Effective mass along ∇z from the ground state's density, in a tetragonal lattice with space group P4₂nm

In the infinite continuum, H = −∇² + (∇²√ρ)/√ρ has ground state √ρ, where

ρ = 1 − 0.3 C₁ + 0.3 C₂ + 0.3 C₃
C₁ = cos x cos z + cos y cos z
C₂ = cos x sin z + cos y sin z
C₃ = sin x sin y cos z

The coordinates are the phases of the reciprocal basis vectors, in which ∇² = ∂x² + ∂y² + 0.75∂z². For small k along ∇z the lowest band is φ|k|². Bound φ = m/m*, which is also a mean-field condensate's superfluid fraction at this density.

Bounds are rounded outwards (lower ones down, upper ones up). Percentages come from the printed numbers.

For periodic u, the state √ρ exp(iκ(z + u)) has energy κ²J, where J = ⟨ρ|∇(z + u)|²⟩ is a mean over the cell. The best u is exact to order κ², so φ = min J/0.75. Subdividing the cell proves 0.15 ≤ ρ ≤ 1.85, so φ ≥ 0.15. By Cauchy–Schwarz, any conserved current also gives a lower bound. A uniform one gives φ ≥ 1/⟨1/ρ⟩ ≥ 0.86, and straight streamlines (Leggett) the mean of each line's harmonic mean, φ ≥ 0.88. At fixed z, ρ averages to 1, so no u(z) improves on φ ≤ 1.

Any u has a residual r = ∇·ρ∇(z + u), and correcting it would lower J by exactly ⟨r (−∇·ρ∇)⁻¹ r⟩. Replacing ρ there by its extremes puts the minimum between J − R/0.15 and J − R/1.85, where R = ⟨r (−∇²)⁻¹ r⟩. These 15 waves are needed, with −∇²f = tf:

wave | t | mean square
f₁ = cos x cos z + cos y cos z | 1.75 | 1/2
f₂ = cos x sin z + cos y sin z | 1.75 | 1/2
f₃ = sin x sin y sin z | 2.75 | 1/8
f₄ = cos x cos y | 2 | 1/4
f₅ = cos 2z | 3 | 1/2
f₆ = sin 2z | 3 | 1/2
f₇ = cos 2x + cos 2y | 4 | 1
f₈ = sin 2x sin y + sin x sin 2y | 5 | 1/2
f₉ = cos x cos y cos 2z | 5 | 1/8
f₁₀ = cos x cos y sin 2z | 5 | 1/8
f₁₁ = cos 2x cos 2z + cos 2y cos 2z | 7 | 1/2
f₁₂ = cos 2x sin 2z + cos 2y sin 2z | 7 | 1/2
f₁₃ = sin 2x sin y cos 2z + sin x sin 2y cos 2z | 8 | 1/4
f₁₄ = sin 2x sin y sin 2z + sin x sin 2y sin 2z | 8 | 1/4
f₁₅ = cos 2x cos 2y sin 2z | 11 | 1/8

∇z·∇C₁ = −0.75 f₂, ∇z·∇C₂ = 0.75 f₁ and ∇z·∇C₃ = −0.75 f₃. So u = 0 has r = 0.225 f₁ + 0.225 f₂ − 0.225 f₃ and R = 0.225²×(1/2)/1.75 + 0.225²×(1/2)/1.75 + 0.225²×(1/8)/2.75 ≈ 0.03123, giving 0.722 ≤ φ ≤ 0.978, which gains nothing from below. Next vary u in f₁, f₂ and f₃.

−∇·(C₁∇f₁) = f₄ + (3/4) f₅ + (1/2) f₇ + (5/2) f₉ + (7/8) f₁₁
−∇·(C₂∇f₁) = (3/4) f₆ + (5/2) f₁₀ + (7/8) f₁₂
−∇·(C₃∇f₁) = (1/2) f₈ + (7/8) f₁₃
−∇·(C₁∇f₂) = (3/4) f₆ + (5/2) f₁₀ + (7/8) f₁₂
−∇·(C₂∇f₂) = f₄ − (3/4) f₅ + (1/2) f₇ − (5/2) f₉ − (7/8) f₁₁
−∇·(C₃∇f₂) = (7/8) f₁₄
−∇·(C₁∇f₃) = (9/8) f₁₄
−∇·(C₂∇f₃) = (3/4) f₈ − (9/8) f₁₃
−∇·(C₃∇f₃) = (3/16) f₆ − (7/16) f₁₂ + (11/16) f₁₅

With coefficients c₁, c₂ and c₃, J = 0.75 − 0.225 c₁ − 0.225 c₂ + 0.05625 c₃ + 0.875 c₁² + 0.875 c₂² + 0.34375 c₃². Near its minimum, u = 0.13 f₁ + 0.13 f₂ − 0.08 f₃ has J ≈ 0.7188 and
r = −0.0025 f₁ − 0.0025 f₂ − 0.005 f₃ + 0.0585 f₅ + 0.0045 f₆ − 0.0015 f₈ + 0.195 f₉ + 0.06825 f₁₁ − 0.0105 f₁₂ − 0.061125 f₁₃ − 0.061125 f₁₄ + 0.0165 f₁₅.
Then R ≈ 0.00211 (its largest parts being 45% from f₉, 27% from f₅ and 16% from f₁₁), so 0.939 ≤ φ ≤ 0.957. The best u has the symmetry of ∇z·∇ρ, and all such waves up to a cutoff give:

symmetrized waves in u | J/0.75 ≤ | φ ≥ | φ ≤ | width/(1 − φ) | time
5 with t ≤ 2.75 | 0.959 | 0.940 | 0.957 | 38% | 1 ms
13 with t ≤ 5.75 | 0.9563 | 0.9492 | 0.9557 | 14% | 0.8 ms
31 with t ≤ 11 | 0.9551 | 0.9539 | 0.9550 | 2.4% | 1 ms
72 with t ≤ 20 | 0.954839 | 0.954735 | 0.954830 | 0.21% | 2 ms
163 with t ≤ 37 | 0.9548134 | 0.9548044 | 0.9548127 | 0.018% | 4 ms
363 with t ≤ 65 | 0.95481110 | 0.95481063 | 0.95481107 | 0.00097% | 10 ms

So 1.04732761 ≤ m*/m ≤ 1.04732810. Second order in ρ − 1 gives 1 − 0.03123/0.75, which is provably too high, by about 7.9% of 1 − φ. Along ∇x, φ lies in [0.9679, 0.9680], so that direction is lighter.

Changing the modulation gives:

ρ | second order | certified φ
1 − 0.15 C₁ + 0.15 C₂ + 0.15 C₃ | 0.9896 | [0.9894, 0.9895]
1 + 0.3 C₂ + 0.3 C₃ | 0.9776 | [0.9767, 0.9768]
1 − 0.3 C₁ + 0.3 C₃ | 0.9776 | [0.9767, 0.9768]
1 − 0.3 C₁ + 0.3 C₂ | 0.9614 | [0.9583, 0.9584]